The order of the low levels of OH⁷⁺ at R = 0.6 bohr

Two electrons move in the continuum around fixed nuclei: O and H are a distance R apart, where R = 0.6. In atomic units Ĥ = h₁ + h₂ + 1/r₁₂, with h = −∇²/2 − 8/r_O − 1/r_H. Energies omit the nuclear repulsion, 8/0.6 ≈ 13.333. The point group is C∞v, of whose rotations about the z axis only multiples of 45° are used to sort the states. Levels are numbered 1¹Σ⁺, 2¹Σ⁺, … in each sector. How much of their order can be proved?

Bounds are rounded outwards (lower ones down, upper ones up). Gaps come from the printed numbers.

The states of h below −3.6 are counted by the eigenvalues above 1 of its Birman–Schwinger kernel. Expanding that in 1300 Sturmians, with a bound on the rest, shows that eigenvalue number 15 is at most 0.859, so there are only 14: 6×σ + 3×π + δ. Gaussian orbitals |i⟩ approximate those, and 5×σ + 3×π + δ more allow for correlation. Bounds on their residuals prove h ≥ Σ eᵢ|i⟩⟨i| − 3.6(1 − P), where P projects on all 27. These are the main ones used below, with their radius about the centre of charge, their mean inverse distance from each kind of centre (which shows where they sit) and their e:

orbital | √⟨r²⟩ | ⟨1/r_O⟩ | ⟨1/r_H⟩ | e
1σ | 0.226 | 8.00 | 1.68 | −33.672
2σ | 0.644 | 2.10 | 2.56 | −10.353
1π | 0.659 | 2.06 | 1.36 | −9.329
3σ | 0.783 | 2.05 | 1.00 | −8.985

Without repulsion a configuration has its bare energy, the sum of its e. A state with an electron outside P is only known to lie above −33.672 − 3.6 = −37.272, a ceiling on every bound from these orbitals. Bazley's projection restores part of the repulsion: by Cauchy–Schwarz, 1/r₁₂ is at least the operator that is (Q r₁₂ Q)⁻¹ on a set Q of configurations and 0 elsewhere, so that replacement lowers every level. Here Q holds all 729 products, and the true Ĥ in the same space gives upper bounds (9.4 s). Each gap is relative to the level's distance below the one-electron ion at −33.671.

level | leading configuration (uncertified) | its bare energy | lower | upper | gap
1¹Σ⁺ | (1σ)² over 99% | −33.672 − 33.672 = −67.344 | −62.839 | −62.489 | 1.2%
1³Σ⁺ | 1σ 2σ 98% | −33.672 − 10.353 = −44.025 | −42.329 | −42.307 | 0.25%
2¹Σ⁺ | 1σ 2σ 98% | −33.672 − 10.353 = −44.025 | −42.100 | −42.024 | 0.91%
1³Π | 1σ 1π 99% | −33.672 − 9.329 = −43.001 | −41.233 | −41.211 | 0.29%
2³Σ⁺ | 1σ 3σ 98% | −33.672 − 8.985 = −42.657 | −41.080 | −41.063 | 0.23%
1¹Π | 1σ 1π 98% | −33.672 − 9.329 = −43.001 | −41.052 | −40.994 | 0.79%
3¹Σ⁺ | 1σ 3σ 97% | −33.672 − 8.985 = −42.657 | −40.862 | −40.798 | 0.90%

The same calculation puts every other level at −37.433 or above, so exactly 3·1 + 1·2 + 2·3 + 1·6 = 17 states lie lower, counting each level's spin and spatial degeneracy. The proved order is 1¹Σ⁺ < 1³Σ⁺ < 2¹Σ⁺ < 1³Π < 2³Σ⁺ < 1¹Π < 3¹Σ⁺. Repulsion puts 2³Σ⁺ below 1¹Π, although 1σ 3σ starts 0.344 above 1σ 1π.

Separate Temple–Lehmann bounds with correlated Gaussians narrow 1¹Σ⁺ to [−62.4999415, −62.4999201], 1³Σ⁺ to [−42.31271, −42.31116] and 1³Π to [−41.21599, −41.21467].

Where one configuration makes up at least half of both a triplet and a singlet of the same symmetry, the best of these enclosures test Hund's rule. The means are those of the pure configuration in each spin:

configuration | levels | ⟨r₁₂⟩ | ⟨1/r₁₂⟩ | singlet − triplet | lower level
1σ 2σ | 1³Σ⁺, 2¹Σ⁺ | 0.670, 0.640 | 1.78, 2.11 | [0.21116, 0.28871] | triplet
1σ 1π | 1³Π, 1¹Π | 0.652, 0.616 | 1.85, 2.15 | [0.16267, 0.22199] | triplet
1σ 3σ | 2³Σ⁺, 3¹Σ⁺ | 0.732, 0.713 | 1.63, 1.97 | [0.201, 0.282] | triplet